Do the charges −1, −0.95 and 1.2 bind at masses 1, 1 and 0.1?

In the 3D continuum (ħ = 1), three particles with masses 1, 1 and 0.1 and charges −1, −0.95 and 1.2 have
H = p₁²/2 + p₂²/2 + 5p₃² + 0.95/r₁₂ − 1.2/r₁₃ − 1.14/r₂₃.
E is the bottom of the spectrum at zero total momentum, with no exchange symmetry imposed.

Final and intermediate bounds are rounded outwards (lower ones down, upper ones up), with their coefficients rounded in the safe direction. Percentages come from the printed numbers.

1. The threshold. The atom 13 has reduced mass 1/11 and energy −18/275 and the atom 23 has reduced mass 1/11 and energy −3249/55000, so binding means E < −18/275 ≈ −0.06545. Far away, particle 2 feels −0.19/r, which guarantees some binding but not how much.

2. One exponential. Any state's mean energy bounds E from above. Put r₁₂ = x + y, r₁₃ = x + z, r₂₃ = y + z, with volume r₁₂r₁₃r₂₃ dx dy dz. For the weight exp(−αx − βy − γz), let Π = αβγ. In units of 1/Π³, the overlap (the integral of 1) is 2(α + β + γ)(αβ + αγ + βγ) − 4Π, and the integral of 1/r₁₂ is 2α²β² + (α + β + γ)Π. By parts, ψ = e^(−F) has ⟨p²⟩ = ⟨∇²F⟩/2. Between two exponentials with exponents a, b and a′, b′ at a particle, its p² gives (a + b)(a′ + b′) − (ab′ + a′b)(1 − cos θ), with θ the angle there, and the integral of 1 − cos θ₁ is 4α²(β + γ). Take ψ = exp(−r₁₂/2 − 3r₁₃ − 2r₂₃).
ψ² has (α, β, γ) = (7, 5, 10), Π = 350 and overlap 2·22·155 − 4·350 = 5420. 1/r₁₂ gives 2·35² + 7700 = 10150, 1/r₁₃ gives 2·70² + 7700 = 17500 and 1/r₂₃ gives 2·50² + 7700 = 12700.
Then p₁² gives (1/2)·10150 + 3·17500 = 57575, p₂² gives (1/2)·10150 + 2·12700 = 30475 and p₃² gives 3·17500 + 2·12700 = 77900. The kinetic energy is (1/2)·57575 + (1/2)·30475 + 5·77900 = 433525 and the net attraction is −0.95·10150 + 1.2·17500 + 1.14·12700 = 51671/2.
Multiplying the exponents by λ gives ⟨H⟩ ≤ 79.987λ² − 4.7666λ. At λ ≈ 0.02980, E ≤ −4.7666²/(4·79.987) ≤ −0.07101. That is 8.5% below −18/275.

3. Two exponentials. Take ψ = φ + 2χ/3, with φ = exp(−r₁₂ − 7r₁₃ − 2r₂₃) and χ = exp(−r₁₂ − 2r₁₃ − 7r₂₃).
φ² has (α, β, γ) = (16, 6, 18), Π = 1728 and overlap 2·40·492 − 4·1728 = 32448. 1/r₁₂ gives 2·96² + 69120 = 87552, 1/r₁₃ gives 2·288² + 69120 = 235008 and 1/r₂₃ gives 2·108² + 69120 = 92448.
Then p₁² gives 87552 + 7·235008 = 1732608, p₂² gives 87552 + 2·92448 = 272448 and p₃² gives 7·235008 + 2·92448 = 1829952. The kinetic energy is (1/2)·1732608 + (1/2)·272448 + 5·1829952 = 10152288 and the net attraction is −0.95·87552 + 1.2·235008 + 1.14·92448 = 304225.92.
φχ has (α, β, γ) = (11, 11, 18), Π = 2178 and overlap 2·40·517 − 4·2178 = 32648. 1/r₁₂ gives 2·121² + 87120 = 116402, 1/r₁₃ gives 2·198² + 87120 = 165528 and 1/r₂₃ gives 2·198² + 87120 = 165528. The three 1 − cos θ give 14036, 14036 and 28512.
Then p₁² gives 24·32648 − 9·14036 = 657228, p₂² gives 24·32648 − 9·14036 = 657228 and p₃² gives 81·32648 − 53·28512 = 1133352. The kinetic energy is (1/2)·657228 + (1/2)·657228 + 5·1133352 = 6323988 and the net attraction is −0.95·116402 + 1.2·165528 + 1.14·165528 = 276753.62.
χ² has (α, β, γ) = (6, 16, 18), Π = 1728 and overlap 2·40·492 − 4·1728 = 32448. 1/r₁₂ gives 2·96² + 69120 = 87552, 1/r₁₃ gives 2·108² + 69120 = 92448 and 1/r₂₃ gives 2·288² + 69120 = 235008.
Then p₁² gives 87552 + 2·92448 = 272448, p₂² gives 87552 + 7·235008 = 1732608 and p₃² gives 2·92448 + 7·235008 = 1829952. The kinetic energy is (1/2)·272448 + (1/2)·1732608 + 5·1829952 = 10152288 and the net attraction is −0.95·87552 + 1.2·92448 + 1.14·235008 = 295672.32.
Relative to φ², the other two have the weights (4/3)·(96/121)³ ≈ 0.6658805 and (4/9)·1³ = 4/9. The sums are about 68609.0 for the norm, 18875400 for the kinetic energy and 619921 for the attraction.
Multiplying the exponents by λ gives ⟨H⟩ ≤ 275.12λ² − 9.0355λ. At λ ≈ 0.01642, E ≤ −9.0355²/(4·275.12) ≤ −0.07418.

Result: E ≤ −0.07418. The system is bound by at least 0.07418 − 18/275 ≥ 0.00872, or about 13.3% of the atom's binding energy. A large basis gives −0.07929 (uncertified), so the proof finds about 63% of the binding.
Step 3's state has ⟨1/r₁₂⟩ ≤ 0.0489, ⟨1/r₁₃⟩ ≈ 0.0925 and ⟨1/r₂₃⟩ ≈ 0.0735. So it stays below −18/275 while the coefficient of 1/r₁₂ is under 0.95 + 0.00872/0.0489 ≥ 1.12.

Second case. Three particles with masses 1, 1 and 0.1 and charges −1, −1.1 and 1.2 have
H = p₁²/2 + p₂²/2 + 5p₃² + 1.1/r₁₂ − 1.2/r₁₃ − 1.32/r₂₃.

1. The threshold. The atom 13 has reduced mass 1/11 and energy −18/275 and the atom 23 has reduced mass 1/11 and energy −0.0792, so binding means E < −0.0792. Far away, particle 1 feels −1/(10r), which guarantees some binding but not how much.

2. One exponential. Take ψ = exp(−r₁₂/2 − r₁₃/2 − 4r₂₃).
ψ² has (α, β, γ) = (2, 9, 9), Π = 162 and overlap 2·20·117 − 4·162 = 4032. 1/r₁₂ gives 2·18² + 3240 = 3888, 1/r₁₃ gives 2·18² + 3240 = 3888 and 1/r₂₃ gives 2·81² + 3240 = 16362.
Then p₁² gives (1/2)·3888 + (1/2)·3888 = 3888, p₂² gives (1/2)·3888 + 4·16362 = 67392 and p₃² gives (1/2)·3888 + 4·16362 = 67392. The kinetic energy is (1/2)·3888 + (1/2)·67392 + 5·67392 = 372600 and the net attraction is −1.1·3888 + 1.2·3888 + 1.32·16362 = 21986.64.
Multiplying the exponents by λ gives ⟨H⟩ ≤ 92.411λ² − 5.4530λ. At λ ≈ 0.02950, E ≤ −5.4530²/(4·92.411) ≤ −0.08044. That is 1.6% below −0.0792.

3. Two exponentials. Take ψ = φ + 0.9χ, with φ = exp(−10r₁₃ − 5r₂₃) and χ = exp(−2r₁₂ − r₁₃ − 10r₂₃).
φ² has (α, β, γ) = (20, 10, 30), Π = 6000 and overlap 2·60·1100 − 4·6000 = 108000. 1/r₁₂ gives 2·200² + 360000 = 440000, 1/r₁₃ gives 2·600² + 360000 = 1080000 and 1/r₂₃ gives 2·300² + 360000 = 540000.
Then p₁² gives 10·1080000 = 10800000, p₂² gives 5·540000 = 2700000 and p₃² gives 10·1080000 + 5·540000 = 13500000. The kinetic energy is (1/2)·10800000 + (1/2)·2700000 + 5·13500000 = 74250000 and the net attraction is −1.1·440000 + 1.2·1080000 + 1.32·540000 = 1524800.
φχ has (α, β, γ) = (13, 17, 26), Π = 5746 and overlap 2·56·1001 − 4·5746 = 89128. 1/r₁₂ gives 2·221² + 321776 = 419458, 1/r₁₃ gives 2·338² + 321776 = 550264 and 1/r₂₃ gives 2·442² + 321776 = 712504. The three 1 − cos θ give 29068, 45084 and 81120.
Then p₁² gives 30·89128 − 20·29068 = 2092480, p₂² gives 60·89128 − 10·45084 = 4896840 and p₃² gives 165·89128 − 105·81120 = 6188520. The kinetic energy is (1/2)·2092480 + (1/2)·4896840 + 5·6188520 = 34437260 and the net attraction is −1.1·419458 + 1.2·550264 + 1.32·712504 = 1139418.28.
χ² has (α, β, γ) = (6, 24, 22), Π = 3168 and overlap 2·52·804 − 4·3168 = 70944. 1/r₁₂ gives 2·144² + 164736 = 206208, 1/r₁₃ gives 2·132² + 164736 = 199584 and 1/r₂₃ gives 2·528² + 164736 = 722304.
Then p₁² gives 2·206208 + 199584 = 612000, p₂² gives 2·206208 + 10·722304 = 7635456 and p₃² gives 199584 + 10·722304 = 7422624. The kinetic energy is (1/2)·612000 + (1/2)·7635456 + 5·7422624 = 41236848 and the net attraction is −1.1·206208 + 1.2·199584 + 1.32·722304 = 966113.28.
Relative to φ², the other two have the weights 1.8·(3000/2873)³ ≈ 2.049413 and 0.81·(125/66)³ ≈ 5.502794. The sums are about 681050 for the norm, 371744000 for the kinetic energy and 9176260 for the attraction.
Multiplying the exponents by λ gives ⟨H⟩ ≤ 545.84λ² − 13.473λ. At λ ≈ 0.01234, E ≤ −13.473²/(4·545.84) ≤ −0.08313.

Result: E ≤ −0.08313. The system is bound by at least 0.08313 − 0.0792 = 0.00393, or about 5.0% of the atom's binding energy. A large basis gives −0.08822 (uncertified), so the proof finds about 44% of the binding.
Step 3's state has ⟨1/r₁₂⟩ ≤ 0.0442, ⟨1/r₁₃⟩ ≈ 0.0599 and ⟨1/r₂₃⟩ ≈ 0.108. So it stays below −0.0792 while the coefficient of 1/r₁₂ is under 1.1 + 0.00393/0.0442 ≥ 1.188.